Hydrogen in a spherical cavity with a Neumann wall: Temple and Lehmann bounds

In atomic units, H = −½∇² − 1/r acts in the 3D continuum region r < 4, with ∂ψ/∂r = 0 at r = 4. Enclose E, the lowest level with ℓ = 1. Levels are counted within that sector.

Bounds, including intermediate ones, are rounded outwards (lower ones down, upper ones up). Gaps and percentages come from the printed numbers.

If E < ρ ≤ E₂, the second level, then (H − E)(H − ρ) ≥ 0. That gives Temple's E ≥ ⟨H⟩ − variance/(ρ − ⟨H⟩) whenever ⟨H⟩ < ρ. A polynomial with one node whose local energy Hψ/ψ is proved to exceed 0.55 shows that E₂ does too. Take ρ = 0.55.

Put r = 4x and write the radial function as r f(x). On 0 < x < 1,
  Hf = [−x f″ − 4f′ − 8f]/(32x).
The measure is x⁴ dx, and f needs f′(1) = −f(1). The first three basis functions are
  f₁ = 2 − x,  Hf₁ = −(3/8)/x + 1/4
  f₂ = 3x − 2x²,  Hf₂ = −(3/8)/x − 1/8 + ½x
  f₃ = 4x² − 3x³,  Hf₃ = −5/4 + (11/16)x + (3/4)x²
i, j | ⟨fᵢ, fⱼ⟩ | ⟨fᵢ, Hfⱼ⟩ | ⟨Hfᵢ, Hfⱼ⟩
1, 1 | 29/105 | −13/240 | 1/80
1, 2 | 1/4 | −13/280 | 47/3840
2, 2 | 29/126 | −3/80 | 179/13440
1, 3 | 19/84 | −9/224 | 157/13440
2, 3 | 19/90 | −41/1344 | 379/26880
3, 3 | 97/495 | −19/840 | 23/1344

Alone, f₁ has ⟨H⟩ = −91/464 ≈ −0.19612 and variance 0.006795. Subtracting 0.006795/0.7461 ≈ 0.00911 gives E ≥ −0.20523.
The 2×2 secular equation 9040ε² − 3304ε − 1053 = 0 has roots −0.20439 and 0.56989 (rounded up), so E ≤ −0.20439. Lehmann's vector, which maximizes the Temple bound, is near
  f = 5f₁ − f₂ = 10 − 8x + 2x²,
  Hf = −(3/2)/x + 11/8 − ½x,
with ⟨H⟩ = −2337/11680 ≈ −0.20009 and variance 0.003855. Subtracting 0.003855/0.7501 ≈ 0.00514 gives E ≥ −0.20523.
The 3×3 secular equation 591872ε³ − 1436544ε² + 360384ε + 139161 = 0 has roots −0.20481, 0.55189 and 2.0801 (rounded up), so E ≤ −0.20481. Lehmann's vector is near
  f = 11f₁ − 11f₂ + 3f₃ = 22 − 44x + 34x² − 9x³,
  Hf = 3/8 − (55/16)x + (9/4)x²,
with ⟨H⟩ = −77385/391088 ≈ −0.19787 and variance 0.005210. Subtracting 0.005210/0.7479 ≈ 0.00697 gives E ≥ −0.20484.

More polynomials close the gap, which is given relative to Δ = E₂ − E ≈ 0.755:
functions | Ritz upper | Temple with Ritz's vector | Lehmann lower | gap/Δ | seconds
1 | −0.1961 | −0.2053 | −0.2053 | 0.012 | 0.001
2 | −0.20439 | −0.20580 | −0.20522 | 0.0011 | 0.002
3 | −0.204816 | −0.204915 | −0.204837 | 2.8e-5 | 0.003
4 | −0.2048306 | −0.2048339 | −0.2048321 | 2.0e-6 | 0.004
6 | −0.20483092709 | −0.20483092805 | −0.20483092787 | 1.0e-9 | 0.006

At ρ = 0.55, raising the lower bound from −0.204837 to −0.20483092787 closes 29% of the 3-function gap.

Local-energy bounds on the lowest level at four values of ℓ:
ℓ | lower | upper
0 | −0.52931 | −0.52930
1 | −0.20484 | −0.20483
2 | 0.03533 | 0.03534
3 | 0.33526 | 0.33527
So E lies above the lowest level of ℓ = 0, and below every level of ℓ = 2 and 3.